Blume–Capel model on the three-layer fcc(100) film, with J₁, J₁′, J₁″, J₂ and D

The infinite three-layer fcc(100) film consists of the integer points (x, y, z) with x + y + z even and z = 0, 2 (type A) or 1 (type B), with metric R² = x² + y² + z². Each site has a spin S = 0 or ±1, and H = Σ J SᵢSⱼ + Σ D Sᵢ², counting each pair once, with couplings labelled by symmetry class.

class | R² | example | pairs per site
1 | 2 | (0,0,0) to (1,0,1), A–B | 8/3
1′ | 2 | (0,0,0) to (1,1,0), A–A | 4/3
1″ | 2 | (1,0,1) to (0,1,1), B–B | 2/3
2 | 4 | (0,0,0) to (2,0,0), A–A, Δz = 0 | 4/3

Bound the ground-state energy per site, E₀, for (J₁, J₁′, J₁″, J₂, D) = (−4, 1, 1, 2, 6), (6, 4, −2, 3, 2) and (12, 5, −1, 7, 4).

With spatial averages Q = ⟨S²⟩ and C = ⟨SᵢSⱼ⟩, the energy per site is E = (8/3)J₁C₁ + (4/3)J₁′C₁′ + (2/3)J₁″C₁″ + (4/3)J₂C₂ + (2/3)DQ_A + (1/3)DQ_B. An inequality that holds in every state of a small cluster can be averaged over all the cluster's symmetry images. That makes it a linear constraint on these moments in any configuration, periodic or not. Below, a, b, c, … are the values on a cluster's sites, in order, and brackets give the classes of their pairs. Each step adds a constraint that the last optimum violates, and minimizes E again. The steps were picked from a wider search, with the final certificate known.

For (−4, 1, 1, 2, 6), E = 4Q_A + 2Q_B − (32/3)C₁ + (4/3)C₁′ + (2/3)C₁″ + (8/3)C₂. Term by term, E ≥ −46/3 at the moments (Q_A, Q_B, C₁, C₁′, C₁″, C₂) = (0, 0, 1, −1, −1, −1).
On the pair a (0,0,0), b (1,0,1) [types AB; in class 1], a² − ab ≥ 0 in all 3² states, so L₁ = Q_A − C₁ ≥ 0. It was −1 at the last optimum; now linear programming gives E ≥ −34/3 at (1, 0, 1, −1, −1, −1).
On the sites of L₁, b² − ab ≥ 0 in all 3² states, so L₂ = Q_B − C₁ ≥ 0. It was −1; now E ≥ −28/3 at (1, 1, 1, −1, −1, −1).
On the right triangle a (0,0,0), b (2,0,0), c (1,0,1) [types AAB; ac, bc in class 1; ab in 2], a² + b² + 2c² + 2ab − 3ac − 3bc ≥ 0 in all 3³ states, so L₃ = Q_A + Q_B − 3C₁ + C₂ ≥ 0. It was −2; now E ≥ −4 at (1, 1, 1, −1, −1, 1).
On (0,0,0), (1,0,1), (0,1,1) [types ABB; ab, ac in 1; bc in 1″], 2a² + b² + c² − 3ab − 3ac + 2bc ≥ 0 in all 3³ states, so L₄ = Q_A + Q_B − 3C₁ + C₁″ ≥ 0. It was −2; now E ≥ −8/3 at (0, 1, 0, −1, −1, −1).
On (0,0,0), (2,0,0) [types AA; in class 2], a² + b² + 2ab ≥ 0 in all 3² states, so L₅ = Q_A + C₂ ≥ 0. It was −1, but (1/3, 1, 1/3, −1, −1/3, −1/3) still reaches −8/3.
On (0,0,0), (1,1,0) [types AA; in class 1′], a² + b² + 2ab ≥ 0 in all 3² states, so L₆ = Q_A + C₁′ ≥ 0. It was −2/3, but (1, 1, 1, −1, 1, 1) still reaches −8/3.
On (0,0,0), (1,1,0), (1,0,1) [types AAB; ac, bc in 1; ab in 1′], ab − ac − bc ≥ −1 in all 3³ states, so L₇ = 1 − 2C₁ + C₁′ ≥ 0. It was −2; now E ≥ −16/9 at (1/3, 1, 1/3, −1/3, −1/3, −1/3).
On the sites of L₃, a² + b² + 2ab − ac − bc ≥ 0 in all 3³ states, so L₈ = Q_A − C₁ + C₂ ≥ 0. It was −1/3; now E ≥ −4/3 at (1/3, 2/3, 1/3, −1/3, 0, 0).
On the regular tetrahedron a (0,0,0), b (1,1,0), c (1,0,1), d (0,1,1) [types AABB], add these lines, whose means follow the arrows:
  2(a² + b²) → 4Q_A
  c² + d² → 2Q_B
  −3(ac + ad + bc + bd) → −12C₁
  4ab → 4C₁′
  2cd → 2C₁″
Over 3⁴ states the least sum is 0, so L₉ = 2Q_A + Q_B − 6C₁ + 2C₁′ + C₁″ ≥ 0. It was −4/3; now E ≥ −2/3 at (1/2, 1, 1/2, 0, 1, 0).
The certificate is E + 2/3 = 2L₃ + (2/3)L₈ + (2/3)L₉ + (2/3)(1 − Q_B), in which no term is negative. From above, a search of periodic cells suggests S = −1 where x − y ≡ 0, 1, 7 mod 8; S = +1 for 3, 4, 5; otherwise S = 0 (12-site cell). Per cell SᵢSⱼ sums to 16 over 32, 4 over 16, 4 over 8 and 0 over 16 pairs, and the moments are (1/2, 1, 1/2, 1/4, 1/2, 0), so E₀ = −2/3.
Relative to the ordering energy (a uniformly random configuration’s energy minus this one’s), 4 + 2/3 = 14/3, the gap went 314%, 229%, 186%, 71%, 43%, 43%, 43%, 24%, 14%, 0, and dropping one constraint reopens it to 43% (L₃), 4.8% (L₈) or 14% (L₉). The simpler choice of S = 0 everywhere has moments (0, 0, 0, 0, 0, 0), so the certificate's nonzero term is 1 − Q_B = 1, and it lies (2/3)·1 = 2/3 above the lower bound.

For (6, 4, −2, 3, 2), E = (4/3)Q_A + (2/3)Q_B + 16C₁ + (16/3)C₁′ − (4/3)C₁″ + 4C₂. With L₁ to L₉, E ≥ −76/3 at (1, 0, −1, −1, 1, −1).
On (1,0,1), (0,1,1) [types BB; in class 1″], the integer N = b−a has ⟨N⟩ = 0 and ⟨N²⟩ = 2Q_B − 2C₁″, so N(N−1) ≥ 0 gives L₁₀ = Q_B − C₁″ ≥ 0. It was −1; now E ≥ −74/3 at (1, 1, −1, −1, 1, −1).
On the sites of L₇, ab + ac + bc ≥ −1 in all 3³ states, so L₁₁ = 1 + 2C₁ + C₁′ ≥ 0. It was −2; now E ≥ −14 at (1, 1, −1, 1, 1, −1).
On the sites of L₃, ab + ac + bc ≥ −1 in all 3³ states, so L₁₂ = 1 + 2C₁ + C₂ ≥ 0. It was −2; now E ≥ −26/3 at (0, 1, −1/2, 0, 1, 0).
On the sites of L₃, a² + b² + 2ab + ac + bc ≥ 0 in all 3³ states, so L₁₃ = Q_A + C₁ + C₂ ≥ 0. It was −1/2, but (1, 1, 0, −1, 1, −1) still reaches −26/3.
On (0,0,0), (2,0,0), (1,1,0) [types AAA; ac, bc in 1′; ab in 2], a² + b² + 2ab + ac + bc ≥ 0 in all 3³ states, so L₁₄ = Q_A + C₁′ + C₂ ≥ 0. It was −1; now E ≥ −74/9 at (2/3, 1, −1/3, −1/3, 1, −1/3).
On the tetrahedron a (0,0,0), b (2,0,0), c (1,1,0), d (1,0,1) [types AAAB], add:
  a² + b² + c² → 3Q_A
  2d² → 2Q_B
  3(ad + bd + cd) → 9C₁
  2(ac + bc) → 4C₁′
  2ab → 2C₂
Over 3⁴ states the least sum is 0, so L₁₅ = 3Q_A + 2Q_B + 9C₁ + 4C₁′ + 2C₂ ≥ 0. It was −1; now E ≥ −70/9 at (1, 1, −1/3, −1/3, 1, −1/3).
On a (1,−1,0), b (0,0,0), c (2,0,0), d (1,1,0), e (1,0,1) [types AAAAB], add:
  a² + b² + c² + d² → 4Q_A
  6e² → 6Q_B
  5(ae + be + ce + de) → 20C₁
  2(ab + ac + bd + cd) → 8C₁′
  2(ad + bc) → 4C₂
Over 3⁵ states the least sum is 0, so L₁₆ = 2Q_A + 3Q_B + 10C₁ + 4C₁′ + 2C₂ ≥ 0. It was −1/3; now E ≥ −22/3 at (1, 1, −1/2, 0, 1, 0).
The certificate is E + 22/3 = (4/3)L₁₂ + (4/3)L₁₆ + (4/3)(1 − Q_A) + (10/3)(1 − Q_B) + (4/3)(1 − C₁″). Take S = −1 at (0,0,0), (1,0,1), (0,1,1), (1,2,1), (0,3,1), (1,1,2); otherwise S = +1, with periods (2,2,0), (2,−2,0) (12-site cell). Per cell SᵢSⱼ sums to −16 over 32, 0 over 16, 8 over 8 and 0 over 16 pairs, which matches the optimum, so E₀ = −22/3.
Relative to the ordering energy, 4/3 + 22/3 = 26/3, the gap went 208%, 200%, 77%, 15%, 15%, 10%, 5.1%, 0, and dropping one constraint reopens it to 13% (L₁₂) or 5.1% (L₁₆). For general couplings the multipliers are (16J₁ − 12J₁′ − 16J₂)/3 on L₁₁, (8J₁ − 8J₁′ − 4J₂)/3 on L₁₂, (4J₁′ + 4J₂ − 4J₁)/3 on L₁₆, (8J₁′ + 8J₂ − 8J₁ − 2D)/3 on (1 − Q_A), (12J₁′ + 12J₂ − 12J₁ − D)/3 on (1 − Q_B) and −2J₁″/3 on (1 − C₁″). Varying J₂ alone, the proof holds for 5/2 ≤ J₂ ≤ 3. Below 5/2 the structure is beaten by S = 0 at (0,0,0), (0,0,2); S = −1 at (1,0,1), (0,1,1), (1,2,1), (0,3,1); otherwise S = +1, with periods (2,2,0), (2,−2,0) (12-site cell), with moments (3/4, 1, −3/4, 1/2, 1, 1/2).

For (12, 5, −1, 7, 4), E = (8/3)Q_A + (4/3)Q_B + 32C₁ + (20/3)C₁′ − (2/3)C₁″ + (28/3)C₂. With L₁ to L₁₆, E ≥ −14 at (1/2, 1, −1, 1, 1, 1).
On the sites of L₁, a² + ab ≥ 0 in all 3² states, so L₁₇ = Q_A + C₁ ≥ 0. It was −1/2; now E ≥ −40/3 at (3/4, 1, −3/4, 1/2, 1, 1/2).
The certificate is E + 40/3 = 4L₁₁ + 8L₁₂ + (2/3)L₁₆ + (4/3)L₁₇ + (2/3)(1 − Q_B) + (2/3)(1 − C₁″). Take S = 0 at (0,0,0), (0,0,2); S = −1 at (1,0,1), (0,1,1), (1,2,1), (0,3,1); otherwise S = +1, with periods (2,2,0), (2,−2,0) (12-site cell). Per cell SᵢSⱼ sums to −24 over 32, 8 over 16, 8 over 8 and 8 over 16 pairs, which matches the optimum, so E₀ = −40/3.
Relative to the ordering energy, 8/3 + 40/3 = 16, the gap went 4.2%, 0, and dropping one constraint reopens it to 6.3% (L₁₁), 36% (L₁₂), 1.4% (L₁₆) or 4.2% (L₁₇). For general couplings the multipliers are (8J₁ − 4J₁′ − 8J₂ − 2D)/3 on L₁₁, (4J₁ − 4J₁′ − D)/3 on L₁₂, (4J₁′ + 4J₂ + D − 4J₁)/6 on L₁₆, (4J₁ − 4J₁′ − 4J₂ + D)/3 on L₁₇, (12J₁′ + 12J₂ + D − 12J₁)/6 on (1 − Q_B) and −2J₁″/3 on (1 − C₁″). Varying J₂ alone, the proof holds for 20/3 ≤ J₂ ≤ 8. Above 8 the structure is beaten by S = −1 at (0,0,0), (1,0,1), (0,1,1), (1,2,1), (0,3,1), (1,1,2); otherwise S = +1, with periods (2,2,0), (2,−2,0) (12-site cell), with moments (1, 1, −1/2, 0, 1, 0).

The searches whose results were kept took 0.1 s, with candidate clusters and inequalities already listed.